Is there a complete gap above band 2 of a rhombohedral lattice with space group R3̄m?

An atom in the infinite continuum has H = −∇² + V with

V = 0.5 [cos(x + z) + cos(y − z) + cos(x − y − z)] + 0.2 [cos(x − 2z) + cos(y + 2z) + cos(x − y + 2z)].

The coordinates are the phases bᵢ·r of the conventional cell's reciprocal basis, so ∇² = ∂x² + ∂x∂y + ∂y² + 0.25∂z², with energies in units of ħ²b₁²/2m. Reciprocal vectors G = (h, j, l) have integer entries with j + l − h divisible by 3, and |G|² = h² + hj + j² + 0.25l². Bound Δ = min E₃(k) − max E₂(k), over the whole Brillouin zone of the primitive cell. Γ is the point k = 0.

Bounds are rounded outwards (lower ones down, upper ones up), and squared distances are rounded up. Percentages and bounds on Δ come from the printed numbers, unless marked “before rounding” or “by slope”.

Term by term V ≥ −(0.5×3 + 0.2×3) = −2.1, and subdividing the cell proves V ≥ v = −1.07.

Symmetry and time reversal leave 1/12 of the zone, a polyhedron with corners (5/12, 5/12, 0), (0, 0, 3/2), (0, 0, −3/2), (3/4, 0, −1/2), (1/4, 0, 3/2), (1/4, 0, −3/2), (2/3, 1/6, −1/2), (1/6, 1/6, 3/2) and (1/6, 1/6, −3/2), where |k|² ≤ 31/48. Plane waves up to a cutoff give upper bounds. On the rest H(k) ≥ d(G) = (|G| − |k|max)² − 1.07. If every d exceeds 1.2, subtracting Σ V|G⟩⟨G|V/(d − 1.2) over them (Schur) gives a lower matrix, whose levels below 1.2 are lower bounds at every k. Where a coarse search puts the edges, the two matrices give:

G² up to | waves | least d | E₂ at Γ | E₃ at (3/4, 0, −1/2)
4.25 | 27 | (√5 − 0.804)² − 1.07 ≈ 1.0 | ≤ 0.825, no lower bound | ≤ 0.602, no lower bound
7.25 | 69 | (√8 − 0.804)² − 1.07 ≈ 3.0 | [0.8088, 0.8103] | [0.5750, 0.5771]
12 | 143 | (√13.25 − 0.804)² − 1.07 ≈ 7.0 | [0.809853, 0.809857] | [0.576123, 0.576146]

With 143 waves, the symmetry points and corners show that Δ ≤ 0.577 − 0.809 = −0.232:

k | levels for V = 0 | lower bands, roughly | E₂ | E₃
Γ | 0, 5/4 (×6) | −0.24 | [0.809, 0.810] | [1.023, 1.024]
(1/2, 0, 1/2) | 5/16 (×2), 21/16 (×4) | −0.07 | [0.260, 0.261] | [1.057, 1.058]
(0, 1/2, 1) | 1/2 (×2), 3/4 (×2) | 0.10 | [0.228, 0.229] | [0.612, 0.613]
(0, 0, 3/2) | 9/16 (×2), 17/16 (×6) | 0.21 | [0.268, 0.269] | [0.699, 0.700]
(5/12, 5/12, 0) | 25/48 (×3) | 0.07 | [0.248, 0.249] | [0.576, 0.577]
(3/4, 0, −1/2) | 5/8 (×3) | 0.19 | [0.252, 0.253] | [0.576, 0.577]
(2/3, 1/6, −1/2) | 31/48 (×4) | 0.18 | [0.254, 0.255] | [0.580, 0.581]

In between, use that H(k) − |k|² is affine in k. Cut the domain into seven cells and freeze the two lowest states of each centre. Their top Ritz value is at least E₂ and convex in k, so the corners prove E₂ ≤ 2.264:

corners (worst 6 cells) | top Ritz value there
(5/12, 5/12, 0), (0, 0, 3/2), (0, 0, −3/2), (1/4, 0, −3/2) | 0.415, 2.264, 0.862, 0.682
(5/12, 5/12, 0), (0, 0, 3/2), (3/4, 0, −1/2), (1/4, 0, −3/2) | 0.316, 1.422, 0.405, 1.364
(5/12, 5/12, 0), (0, 0, 3/2), (3/4, 0, −1/2), (1/4, 0, 3/2) | 0.458, 0.808, 0.634, 0.542
(5/12, 5/12, 0), (0, 0, −3/2), (1/4, 0, −3/2), (1/6, 1/6, −3/2) | 0.795, 0.561, 0.326, 0.341
(5/12, 5/12, 0), (0, 0, 3/2), (1/4, 0, 3/2), (1/6, 1/6, 3/2) | 0.741, 0.582, 0.387, 0.356
(5/12, 5/12, 0), (3/4, 0, −1/2), (1/4, 0, −3/2), (1/6, 1/6, −3/2) | 0.671, 0.358, 0.388, 0.405

For E₃, cut the domain afresh, and in each cell add to the lower matrix a large multiple of the projector on the centre's two lowest states. That has rank two, so the least eigenvalue μ is still at most E₃. For any point c, μ − |k − c|² is concave in k, so its least value at the corners bounds the whole cell. With rounded entries this gives E₃ ≥ −0.296:

corners (worst 6 cells) | μ there | c | squared distance to c | least difference
(5/12, 5/12, 0), (0, 0, 3/2), (3/4, 0, −1/2), (1/4, 0, −3/2) | 0.472, 0.265, 0.437, 0.307 | (0.12, 0, 0.03) | 0.386, 0.555, 0.468, 0.603 | −0.296
(5/12, 5/12, 0), (0, 0, 3/2), (0, 0, −3/2), (1/4, 0, −3/2) | 0.401, 0.254, 0.302, 0.345 | (0.04, 0, 0.03) | 0.473, 0.542, 0.587, 0.630 | −0.288
(5/12, 5/12, 0), (0, 0, 3/2), (3/4, 0, −1/2), (1/4, 0, 3/2) | 0.374, 0.293, 0.324, 0.344 | (0.37, 0, 0.52) | 0.263, 0.377, 0.405, 0.255 | −0.084
(5/12, 5/12, 0), (0, 0, 3/2), (1/4, 0, 3/2), (1/6, 1/6, 3/2) | 0.344, 0.426, 0.459, 0.484 | (0.22, 0.22, 0.69) | 0.236, 0.310, 0.207, 0.173 | 0.108
(5/12, 5/12, 0), (0, 0, −3/2), (1/4, 0, −3/2), (1/6, 1/6, −3/2) | 0.345, 0.442, 0.499, 0.497 | (0.23, 0.23, −0.68) | 0.221, 0.327, 0.217, 0.181 | 0.115
(5/12, 5/12, 0), (3/4, 0, −1/2), (1/4, 0, −3/2), (1/6, 1/6, −3/2) | 0.390, 0.484, 0.445, 0.452 | (0.34, 0.22, −0.7) | 0.183, 0.137, 0.237, 0.203 | 0.207

Conversely, E₂ ≥ 0.809853 at Γ and E₃ ≤ 0.56662 at about (0.262, 0, 1.406), found by the bisection below, so Δ ≤ −0.243233. The slack is the distance to that, as a share of its size. Now bisect the worst cell repeatedly, each half keeping its parent's bound if that is better. Here the corner values and distances aren't rounded. For comparison, the last column uses only that √(E + 1.07) has slope at most 1 in k, with at least as many cells.

cells | max E₂ ≤ | min E₃ ≥ | Δ ≥ | slack | time | Δ ≥, by slope
7 + 7 | 2.264 | −0.292 | −2.556 | 951% | 0.1 s | −4.828
40 + 40 | 0.894 | 0.348 | −0.546 | 124% | 1.4 s | −1.803
200 + 200 | 0.810 | 0.520 | −0.290 | 19% | 6.9 s | −0.884
200 + 800 | 0.80990 | 0.56590 | −0.24400 | 0.32% | 19 s | −0.526

So −0.24400 ≤ Δ ≤ −0.243233, and the bands overlap. Before rounding, the cutoff's uncertainty in the two levels behind the upper bound makes up under 1% of this interval. Discarding the cells whose bounds rule them out puts the maximum within 0.0059 of Γ, up to symmetry. The symmetry points and corners alone overestimate Δ by at least 0.576 − 0.81 + 0.2432 = 0.0092.

The same proof at other depths gives:

V scaled by | max E₂ | min E₃ | Δ
0.5 | [1.075, 1.076] | [0.566, 0.624] | [−0.510, −0.451]
1 | [0.809853, 0.80990] | [0.56590, 0.56662] | [−0.24400, −0.243233]
1.5 | [0.499, 0.500] | [0.404, 0.455] | [−0.096, −0.044]
2 | [0.162, 0.164] | [0.237, 0.288] | [0.073, 0.126]

The gap opens between 1.5 and 2 times this depth.